Effective mass along ∇z from the ground state's density, in a hexagonal lattice with space group P6̄m2

In the infinite continuum, H = −∇² + (∇²√ρ)/√ρ has ground state √ρ, where

ρ = 1 + 0.1 C₁ − 0.25 C₂
C₁ = sin x − sin y − sin(x − y)
C₂ = [cos x + cos y + cos(x − y)] cos z

The coordinates are the phases of the reciprocal basis vectors, in which ∇² = ∂x² + ∂x∂y + ∂y² + 0.25∂z². For small k along ∇z the lowest band is φ|k|². Bound φ = m/m*, which is also a mean-field condensate's superfluid fraction at this density.

Bounds are rounded outwards (lower ones down, upper ones up). Percentages come from the printed numbers.

For periodic u, the state √ρ exp(iκ(z + u)) has energy κ²J, where J = ⟨ρ|∇(z + u)|²⟩ is a mean over the cell. The best u is exact to order κ², so φ = min J/0.25. Subdividing the cell proves 0.24 ≤ ρ ≤ 1.76, so φ ≥ 0.24. By Cauchy–Schwarz, any conserved current also gives a lower bound. A uniform one gives φ ≥ 1/⟨1/ρ⟩ ≥ 0.92, and straight streamlines (Leggett) the mean of each line's harmonic mean, φ ≥ 0.94. At fixed z, ρ averages to 1, so no u(z) improves on φ ≤ 1.

Any u has a residual r = ∇·ρ∇(z + u), and correcting it would lower J by exactly ⟨r (−∇·ρ∇)⁻¹ r⟩. Replacing ρ there by its extremes puts the minimum between J − R/0.24 and J − R/1.76, where R = ⟨r (−∇²)⁻¹ r⟩. These seven waves are needed, with −∇²f = tf:

wave | t | mean square
f₁ = [cos x + cos y + cos(x − y)] sin z | 1.25 | 3/4
f₂ = sin 2z | 1 | 1/2
f₃ = [sin x − sin y − sin(x − y)] sin z | 1.25 | 3/4
f₄ = [cos x + cos y + cos(x − y)] sin 2z | 2 | 3/4
f₅ = [cos(2x − y) + cos(x − 2y) + cos(x + y)] sin 2z | 4 | 3/4
f₆ = [sin 2x − sin 2y − sin(2x − 2y)] sin z | 4.25 | 3/4
f₇ = [cos 2x + cos 2y + cos(2x − 2y)] sin 2z | 5 | 3/4

∇z·∇C₁ = 0 and ∇z·∇C₂ = −0.25 f₁. So u = 0 has r = 0.0625 f₁ and R = 0.0625²×(3/4)/1.25 ≈ 0.002344, giving 0.9609 ≤ φ ≤ 0.9947. Next vary u in f₁.

−∇·(C₁∇f₁) = −(3/4) f₃ + (9/8) f₆
−∇·(C₂∇f₁) = (3/8) f₂ + (1/2) f₄ + f₅ + (5/8) f₇

With coefficient c₁, J = 0.25 − 0.09375 c₁ + 0.9375 c₁². Near its minimum, u = 0.05 f₁ has J ≈ 0.24766 and
r = 0.0046875 f₂ + 0.00375 f₃ + 0.00625 f₄ + 0.0125 f₅ − 0.005625 f₆ + 0.0078125 f₇.
Then R ≈ 7.81×10⁻⁵ (its largest parts being 38% from f₅, 19% from f₄ and 14% from f₂), so 0.9893 ≤ φ ≤ 0.9905. The best u has the symmetry of ∇z·∇ρ, and all such waves up to a cutoff give:

symmetrized waves in u | J/0.25 ≤ | φ ≥ | φ ≤ | width/(1 − φ) | time
4 with t ≤ 1.25 | 0.99055 | 0.98954 | 0.99041 | 8.9% | 0.8 ms
10 with t ≤ 3.25 | 0.99049 | 0.98969 | 0.99038 | 7.1% | 0.5 ms
22 with t ≤ 6.25 | 0.990276 | 0.990239 | 0.990271 | 0.33% | 0.6 ms
50 with t ≤ 12.25 | 0.9902646 | 0.9902619 | 0.9902643 | 0.025% | 5 ms
111 with t ≤ 21.25 | 0.99026373 | 0.99026361 | 0.99026372 | 0.0011% | 2 ms

So 1.00983200 ≤ m*/m ≤ 1.00983212. Second order in ρ − 1 gives 1 − 0.002344/0.25, which is provably too high, by about 3.7% of 1 − φ. Along ∇x, φ lies in [0.97246, 0.97247], so that direction is heavier.

Changing the modulation gives:

ρ | second order | certified φ
1 + 0.05 C₁ − 0.125 C₂ | 0.99766 | [0.99763, 0.99764]
1 − 0.25 C₂ | 0.99063 | [0.99032, 0.99033]
1 + 0.1 C₁ | 1 | 1